Rydberg blockade on a 10-site fragment of the face-centred cubic lattice, at detuning Δ = 1

Among 10 atoms, the blockaded pairs are 1–3, 1–4, 2–4, 2–5, 4–5, 4–7, 6–7, 6–9, 7–9, 7–10, 8–10. No such pair may be doubly excited. In units of half the Rabi frequency, H = −Σ σˣᵢ − Δk on the allowed configurations, where k counts excited atoms and Δ = 1. Bound the lowest energy E₀.

Bounds, including those on Hψ/ψ, ⟨k⟩ and the cliques' levels, are rounded outwards (lower ones down, upper ones up). Widths come from the printed bounds.

Keeping the blockade only inside the cliques {1,3}, {2,4,5}, {6,7,9}, {8,10} enlarges the space, which can only lower the energy. Each clique is then a superatom whose drive grows as √size, with lowest level −(1 + √(1 + 4×3))/2 > −2.303 and −(1 + √(1 + 4×2))/2 = −2, so E₀ ≥ −2×2.303 − 2×2 = −8.606.

Off-diagonal elements are ≤ 0, so E₀ ≥ min Hψ/ψ for any ψ > 0 (Barta). The N(k) configurations with k excitations leave at most F(k) atoms free to be excited. Take ψ = 0.77ᵏ. Then Hψ/ψ (last column) is lowest for an excited set that leaves the most free:
k | N | such a set | its free atoms | F | −k/0.77 − k − 0.77F ≥
0 | 1 | {} | {1…10} | 10 | −7.7
1 | 10 | {3} | {2,4…10} | 8 | −8.46
2 | 34 | {3,8} | {2,4,5,6,7,9} | 6 | −9.22
3 | 48 | {1,2,8} | {6,7,9} | 3 | −9.21
4 | 24 | {1,2,6,8} | {} | 0 | −9.2
So this ψ gives E₀ ≥ −9.22. From above, ψ = 0.9ᵏ weights the rows by N×0.81ᵏ ≈ 1, 8.10, 22.3, 25.5, 10.3. The unrounded weights give ⟨k⟩ ≥ 2.536, so E₀ ≤ −(1 + 2/0.9)⟨k⟩ ≤ −8.17.

Now let ψ be any function of k. Barta gives E₀ ≥ −9.1 if every ratio r(k) = ψ(k+1)/ψ(k) has F(k)r(k) ≤ 9.1 − k − k/r(k−1). Rounding each down:
  r(0) = 9.1/10 → 0.91
  r(1) = (9.1 − 1 − 1/0.91)/8 → 0.875
  r(2) = (9.1 − 2 − 2/0.875)/6 → 0.802
  r(3) = (9.1 − 3 − 3/0.802)/3 → 0.786
and finally 9.1 − 4 − 4/0.786 ≈ 0.011 ≥ 0. This is a tridiagonal eigenproblem with squared off-diagonals (k+1)F(k) = 10, 16, 18, 12. Rayleigh's upper bound replaces F(k) by its mean (k+1)N(k+1)/N(k), giving 10, 2²×34/10 ≈ 13.6, 3²×48/34 ≈ 12.7, 4²×24/48 ≈ 8.00.

Or each excited atom brings its own factor:
atoms | neighbours | factor | true occupation ≈
3, 8 | 3: {1} | 1 | 0.42
1, 10 | 1: {3,4} | 1 | 0.24
2, 5, 6, 9 | 2: {4,5} | 0.77 | 0.28
4, 7 | 4: {1,2,5,7} | 0.77 | 0.09
Of the 117 configurations, none is worse than the first of these three:
  none excited, all free: −4×1 − 6×0.77 ≥ −8.620
  {3} excited, {2,4…10} free: −1 − 1/1 − 6×0.77 − 2×1 ≥ −8.620
  {3,8} excited, {2,4,5,6,7,9} free: −2 − 2/1 − 6×0.77 ≥ −8.620
So E₀ ≥ −8.620, against −9.22 with one factor.

Barta's and Rayleigh's bounds, each optimized separately, with parameters counted after symmetry and widths relative to the 4.3051 that driving provably gains below −4:
  ψ(k), from the two tridiagonal eigenvalues (4 parameters): [−9.0967, −8.1778], 21%
  a factor per excited atom (4 parameters): [−8.6056, −8.2901], 7.3%
  × a function of k (7 parameters): [−8.6048, −8.2908], 7.3%
  × a factor per free atom (9 parameters): [−8.3772, −8.3043], 1.7%
  × second-neighbour pair factors (12 parameters): [−8.3500, −8.3045], 1.1%
  eigenvector (all 117 configurations): [−8.3052, −8.3051]

Eigenvectors also give E₀ ≥ −7.6745 at Δ = 0.75 and −8.9735 at 1.25. By concavity in Δ, the ground state's ⟨k⟩ lies between 4(8.3051 − 7.6745) = 2.5224 and 4(8.9735 − 8.3051) = 2.6736.